TM gap above band 8 of a rectangular photonic crystal of round rods, with plane group pg

Light in the plane of an infinite crystal obeys −∇²E = (2πν)² εE, for the field perpendicular to the plane, where ν is 1 over the vacuum wavelength. The cell is spanned by perpendicular vectors of lengths 1 and 0.8. With centres in fractional coordinates, ε = 12 in discs of radius 0.16 centred at (0, 0.45) and (0, 0.95); ε = 12 in discs of radius 0.08 centred at (0.4, 0.4) and (0.6, 0.9); and ε = 1 elsewhere. Bound max ν₈(k) and min ν₉(k) over the Brillouin zone.

Bounds, including that on |k|, are rounded outwards (lower ones down, upper ones up). So are the percentages that bound gap/midgap, which come from the printed bounds on ν.

Wave vectors are listed in the reciprocal basis, so exp(2πi G·r) is periodic for integers G = (h, j), and |G|² = h² + 1.5625j². The discs fill f = 2×π×0.16²/0.8 ≈ 0.2011 and 2×π×0.08²/0.8 ≈ 0.05027 of the cell. So ε has mean 3.765 and Fourier coefficients 11 × Σ f F S, where F = 2J₁(x)/x at x = 2π|G| × radius, and S is the mean of exp(−2πi G·r) over the centres. These are the first few, with each entry calculated from unrounded values:

G | G² | x | F | S | coefficient
(1, 0) | 1 | 1.01, 0.50 | 0.879, 0.969 | 1, −0.809 | 1.510
(0, 1) | 1.5625 | 1.26, 0.63 | 0.815, 0.951 | 0, 0 | 0
(1, 1) | 2.5625 | 1.61, 0.80 | 0.709, 0.921 | 0, −0.345 + 0.476i | −0.176 + 0.242i
(2, 0) | 4 | 2.01, 1.01 | 0.573, 0.879 | 1, 0.309 | 1.417
(2, 1) | 5.5625 | 2.37, 1.19 | 0.444, 0.834 | 0, 0.559 − 0.769i | 0.258 − 0.355i
(0, 2) | 6.25 | 2.51, 1.26 | 0.393, 0.815 | 0.809 + 0.588i, 0.309 + 0.951i | 0.842 + 0.939i
(1, 2) | 7.25 | 2.71, 1.35 | 0.325, 0.788 | 0.809 + 0.588i, −0.25 − 0.769i | 0.472 + 0.087i

Write [g] for a function's matrix in the kept plane waves. Ritz's method, with [ε], gives upper bounds. By Cauchy–Schwarz, multiplication by a positive g is at least the operator that is [1/g]⁻¹ on those waves and 0 on the rest. Apply that to g = c − ε, with a constant c > 12. The omitted waves then decouple and see ε = c. So replacing [ε] by c − [1/g]⁻¹ gives lower bounds, so long as each omitted wave has |k + G|² ≥ cν².

Symmetry and time reversal leave 1/4 of the zone, a quadrilateral with corners Γ = (0, 0), X = (1/2, 0), Y = (0, 1/2) and S = (1/2, 1/2). There |k| ≤ 0.801, so c = (least omitted |G| − 0.801)²/1.12², rounded down, serves up to ν = 1.12. Where a coarse search puts the edges:

waves | next G² | c | ν₈ at X | ν₉ at X | time
15 | 6.25 | 2.3 | ≤ 1.143, no lower bound | ≤ 1.167, no lower bound | 4 ms
47 | 18.0625 | 9.48 | ≤ 0.862, no lower bound | ≤ 1.052, no lower bound | 9 ms
133 | 55.0625 | 34.9 | [0.8439, 0.8528] | [0.970, 0.992] | 87 ms
353 | 140.5625 | 97.4 | [0.8499, 0.8513] | [0.9839, 0.9876] | 1.1 s

With 353 waves, the symmetry points and corners have:

k | vacuum ν² | ν₈ | ν₉
Γ | 0, 1 (×2), 25/16 (×2), 41/16 (×4) | [0.849, 0.852] | [0.997, 1.001]
X | 1/4 (×2), 29/16 (×4), 9/4 (×2), 61/16 (×4) | [0.849, 0.852] | [0.983, 0.988]
Y | 0.39 (×2), 1.39 (×4), 3.52 (×2), 4.39 (×4) | [0.735, 0.738] | [1.044, 1.047]
S | 0.64 (×4), 2.64 (×4), 3.77 (×4) | [0.735, 0.738] | [1.009, 1.013]

The quadratic form is convex in k. So on a triangle, the top Ritz value in the centre's eight lowest states is greatest at a corner, and bounds ν₈ from above. Five triangles give ν₈ ≤ 0.8755, as the worst cell keeps the better bound that the same test gave on a larger cell, from which it was cut:

corners | its ν there | bound kept from a larger cell
Γ, (0, 1/4), (1/4, 1/4) | 0.8692, 0.8166, 0.8179 | –
Γ, X, (1/4, 1/4) | 0.8602, 0.8602, 0.8293 | –
(0, 1/4), Y, (1/4, 1/4) | 0.8153, 0.7431, 0.8167 | –
(1/4, 1/4), Y, S | 0.8183, 0.7442, 0.7550 | –
(1/4, 1/4), X, S | 0.8149, 0.8827, 0.7527 | 0.8755 on Γ, X, S

For ν₉, take the lower-bound form, replace it by its tangent in k at the centre, and add a large penalty, of rank eight, on its own eight lowest states there. The least eigenvalue is then at most ν₉², and concave in k, so it's least at a corner. Five triangles give ν₉ ≥ 0.9643:

corners | its ν there
Γ, Y, (1/4, 1/4) | 0.9695, 1.0158, 0.9963
Γ, X, (1/4, 1/4) | 0.9830, 0.9643, 0.9883
(1/4, 1/4), Y, S | 0.9927, 1.0227, 0.9763
(1/4, 1/4), X, (1/2, 1/4) | 0.9903, 0.9665, 0.9798
(1/4, 1/4), (1/2, 1/4), S | 0.9900, 0.9802, 0.9925

Now bisect the worst cell repeatedly, each half keeping its parent's bound if that is better.

triangles | max ν₈ ≤ | min ν₉ ≥ | gap/midgap ≥ | time
2 + 2 | 0.8962 | 0.9312 | 3.8% | 0.8 s
5 + 5 | 0.8755 | 0.9643 | 9.6% | 2.3 s
20 + 20 | 0.8544 | 0.9821 | 13.9% | 10 s
80 + 80 | 0.8516 | 0.9839 | 14.4% | 39 s
240 + 80 | 0.8513 | 0.9839 | 14.4% | 56 s

So 0.8513 < ν < 0.9839 has no TM mode. Conversely ν₈ ≥ 0.8499 at Γ and ν₉ ≤ 0.9876 at X, which encloses both edges and limits the ratio to 15.0%. Before rounding, the cutoff's uncertainty in those two levels makes up nearly all of the enclosures' combined width. Those two Ritz states hold 99% and 79% of their electric energy where ε = 12.

With 147 waves and other sizes:

radius | max ν₈ | min ν₉
0.145, 0.065 | [0.881, 0.899] | [1.047, 1.071]
0.155, 0.075 | [0.852, 0.867] | [0.992, 1.024]
0.165, 0.085 | [0.830, 0.841] | [0.928, 0.958]
0.175, 0.095 | [0.813, 0.822] | [0.868, 0.894]

Raising ε anywhere lowers every frequency, so 0.867 < ν < 0.928 stays free of TM modes even if each radius errs independently by up to 0.005.